Proving the ground-state spin of a seven-site cluster with 11 bonds as a site energy varies

The seven sites have one orbital each, and the 11 bonds are 1–2–…–7, 1–7, 2–6, 3–5, 3–7 and 4–6. The Hamiltonian is H = −t Σ hᵢⱼ + U Σ nᵢ↑nᵢ↓, where hᵢⱼ = Σσ (c†ᵢσ cⱼσ + h.c.) hops along a bond. Here t = 1 and U = 4, so energies are in units of t.

Let H(λ) be this Hamiltonian with the energy of sites 3 and 6 raised by λ. E(S) is the finite model's lowest energy with eight electrons and total spin S. Which spin is lowest at each point of 0 ≤ λ ≤ 5?

Lower bounds are rounded down, intervals where the spin is proved are rounded inwards, and those that contain a crossing outwards. Percentages come from the printed intervals.

Values on a grid prove nothing in between, but each E is a minimum of functions linear in λ, and so is concave. It therefore lies above the chord through any two lower bounds, between their points, and below the straight line ⟨H(λ)⟩ of any one trial state, whose slope is that state's occupation of the shifted sites. The lower bounds below come from verified Cholesky factorizations (the numbers of multiplets are 490 for S = 0 and 588 for S = 1; 1.7 s in all), and the lines from the lowest state at each point, rounded upwards.

λ | E(0) ≥ | line above E(0) | E(1) ≥ | line above E(1) | other spins ≥
0 | −1.1196 | −1.1195 + 1.9843λ | −1.2599 | −1.2598 + 2.1705λ | −1.1140
0.8 | 0.4292 | −1.0817 + 1.8887λ | 0.4238 | −1.2044 + 2.0355λ | 0.5461
1 | 0.8046 | −1.0608 + 1.8655λ | 0.8272 | −1.1709 + 1.9983λ | 0.9447
2 | 2.6129 | −0.8898 + 1.7514λ | 2.7333 | −0.9084 + 1.821λ | 2.8439
3 | 4.3077 | −0.6083 + 1.6388λ | 4.4496 | 1.4898 + 0.9867λ | 4.5956
3.21 | 4.6494 | −0.536 + 1.6155λ | 4.6518 | 1.6367 + 0.9393λ | 4.9459
3.4 | 4.9544 | −0.4669 + 1.5946λ | 4.8263 | 1.7721 + 0.8984λ | 5.2579
4 | 5.5658 | 2.8001 + 0.6915λ | 5.3290 | 2.21 + 0.7798λ | 6.2130
5 | 6.1878 | 3.4042 + 0.5568λ | 6.0230 | 2.9502 + 0.6146λ | 7.7120

The lines above E(1) from λ = 4 and 5 meet at λ ≈ 4.48063, at a height of 5.7040. The nearest rival chord, under E(0), is at 5.8648 there and clears both ends too, so S = 1 on that whole interval. Between λ = 0.8 and 1, the chord under E(0) minus the line −1.2044 + 2.0355λ above E(1) goes from 0.0052 to −0.0265, which gives S = 1 from 0.8 up to 0.8328. Between λ = 1 and 0.8, the chord under E(1) minus the line −1.0608 + 1.8655λ above E(0) goes from 0.0225 to −0.0078, which gives S = 0 from 1 down to 0.852. The points were chosen one at a time, each near the middle of a long stretch that was still open. Using every interval's chords and the lines from its two ends, they decide this much:

point added | proved | share of the range left open
0 and 5 | S = 1 on (0, 0.19) and (4.81, 5) | 92%
2 | S = 1 on (0, 0.46) and (4.72, 5); S = 0 on (1.51, 2.18) | 72%
4 | S = 1 on (0, 0.46) and (3.67, 5); S = 0 on (1.51, 2.26) | 49%
3 | S = 1 on (0, 0.46) and (3.51, 5); S = 0 on (1.51, 3.18) | 28%
1 | S = 1 on (0, 0.69) and (3.51, 5); S = 0 on (0.9, 3.18) | 11%
3.4 | S = 1 on (0, 0.69) and (3.23, 5); S = 0 on (0.9, 3.2) | 4.8%
0.8 | S = 1 on (0, 0.832) and (3.223, 5); S = 0 on (0.843, 3.203) | 0.62%
3.21 | S = 1 on (0, 0.8328) and (3.2137, 5); S = 0 on (0.8426, 3.2129) | 0.21%

The triplet and the singlet cross somewhere in 0.8328 ≤ λ ≤ 0.8426. At λ = 0.8 their lines' slopes are 2.0355 and 1.8887, so raising λ favours the singlet. The singlet and the triplet cross somewhere in 3.2129 ≤ λ ≤ 3.2137. At λ = 3.21 their lines' slopes are 1.6155 and 0.9393, so raising λ favours the triplet.